⁶⁰Zn in the p3/2–f5/2–p1/2 shell model with a surface delta force, spin 0

⁶⁰Zn is modelled as two protons and two neutrons outside an inert ⁵⁶Ni core, in the finite basis of the orbits 1p3/2, 0f5/2 and 1p1/2 at ε = 0, 0.8 and 1.1 MeV. They interact only through the surface delta force −4πA δ(Ω₁₂), with all radial integrals set to 1 and A = 0.4 MeV for pairs of isospin 0 and 0.25 MeV for isospin 1. Bound E, the lowest of the 46 levels with spin I = 0.

Bounds are rounded outwards (lower ones down, upper ones up). Gaps come from the printed numbers.

Diagonal elements of the interaction V, in MeV:
p3/2–p3/2, J = 0…3: −0.50, −0.48, −0.10, −0.48
p3/2–f5/2, J = 1…4: −1.44, −0.57, −0.30, −0.57 (T = 0) and 0, −0.09, 0, −0.29 (T = 1)
p3/2–p1/2, J = 1, 2: −0.80, −0.48 (T = 0) and 0, −0.20 (T = 1)
f5/2–f5/2, J = 0…5: −0.75, −0.65, −0.17, −0.37, −0.07, −0.57
f5/2–p1/2, J = 2, 3: −0.32, −0.80 (T = 0) and −0.30, 0 (T = 1)
p1/2–p1/2, J = 0, 1: −0.25, −0.40
Between J = 0 pairs in p3/2, f5/2, p1/2, V ≈ [−0.50, −0.61, −0.35; −0.61, −0.75, −0.43; −0.35, −0.43, −0.25].

Average over all determinants of protons (p3/2)², neutrons (p3/2)². Pair counts times means of the unrounded V, isospin 0 then 1, are 2.5·(−0.480) + 3.5·(−0.167) for p3/2–p3/2. With Σε = 0, this centroid, taken without regard to spin, is −1.78.

H is the sum over 6 pairs of V + (ε₁ + ε₂)/3, whose lowest eigenvalues, with their (J, T), are at least −2.029 (1, 0), −1.169 (0, 1), −1.113 (1, 0) and −0.998 (2, 0). So E ≥ 6·(−2.029) ≥ −12.18. By Yang's bound one pair state holds at most 4·22/(2·24) = 11/6 pairs, so filling the multiplets gives E ≥ (11/2)·(−2.029) + (1/2)·(−1.169) ≥ −11.75.

Minimizing ⟨H⟩ over two-body density matrices that obey necessary conditions gives a lower bound. Coupled to good angular momentum, the matrix has 63 entries, with ⟨I²⟩ = 0. D, Q and G require ⟨O†O⟩ ≥ 0 for O = aa, a†a† and a†a, and T1 and T2 require ⟨O†O + OO†⟩ ≥ 0 for a†a†a† and a†a†a, in blocks labelled by the rank and isospin of O. Where a row's optimum clearly violates a block not yet imposed, one is named.
conditions | blocks, largest size | E ≥ | gap | violated eigenvalue | time
D | 10, 5 | −9.45 | 100% | G(0, 1): −0.34 | 20 ms
DQ | 20, 5 | −9.45 | 100% | G(0, 1): −0.34 | 40 ms
DG | 22, 8 | −6.21 | 16% | T2(1/2, 1/2): −0.040 | 90 ms
DQG | 32, 8 | −6.21 | 16% | T2(1/2, 1/2): −0.040 | 90 ms
+T1 | 45, 22 | −6.21 | 16% | T2(1/2, 1/2): −0.040 | 0.2 s
+T2 | 60, 66 | −5.76 | 3.9% | – | 0.8 s
From above, diagonalization (640 states, 20 ms) gives −5.61. So −5.76 ≤ E ≤ −5.61 MeV, with the lower bound from the +T2 row, whose own certificate isn't printed. Gaps to that upper bound are shares of 3.83 MeV, the trial state's gain below the centroid.

In the trial state, the DQG certificate's squares make up its gap of 0.60 MeV (G 74%, D 26%). Of its 12 G blocks, these matter most. Listed, from unrounded values, are the lowest eigenvalue at the DQ optimum, the MeV lost if the block is dropped, its squares' value in the trial state, and the main transitions in its leading square (where that is well determined).
block | eigenvalue | loss | value | transitions
(1, 0) | −0.17 | 0.11 | 0.002 | –
(3, 0) | −0.20 | 0.085 | 0.10 | 40% f5/2→f5/2, 36% f5/2→p3/2, 12% p3/2→p3/2
(2, 0) | −0.25 | 0.045 | 0.10 | 38% f5/2→p1/2, 28% p1/2→f5/2, 23% p1/2→p3/2
(0, 1) | −0.34 | 0.027 | 0.001 | 53% f5/2→f5/2, 32% p3/2→p3/2, 15% p1/2→p1/2
(2, 1) | −0.25 | 0.0076 | 0.13 | 22% f5/2→p1/2, 21% p1/2→p3/2, 20% f5/2→f5/2

The orbits' occupations (uncertified), and the number of pairs in the fullest J = 0 isotriplet:
optimum | p3/2 | f5/2 | p1/2 | pairs
DQ | 1.21 | 2.19 | 0.60 | <0.001
DQG | 1.69 | 1.71 | 0.60 | 0.57
+T1 | 1.69 | 1.71 | 0.60 | 0.57
+T2 | 1.91 | 1.52 | 0.57 | 0.92
diagonalization | 1.89 | 1.53 | 0.59 | 0.97

The lowest level of each of these spins, with the same H, has these two lower bounds and upper bound:
I | DQG | +T2 | E ≤
0 | −6.21 | −5.76 | −5.61
2 | −5.94 | −5.51 | −4.93
4 | −5.17 | −4.69 | −4.16
6 | −3.57 | −3.22 | −2.43
8 | −1.06 | −1.02 | −1.01
Above the I = 0 level, I = 2 lies at 0.10 to 0.83, I = 4 lies at 0.92 to 1.60 and I = 6 lies at 2.39 to 3.33 MeV, and I = 8 lies above it too.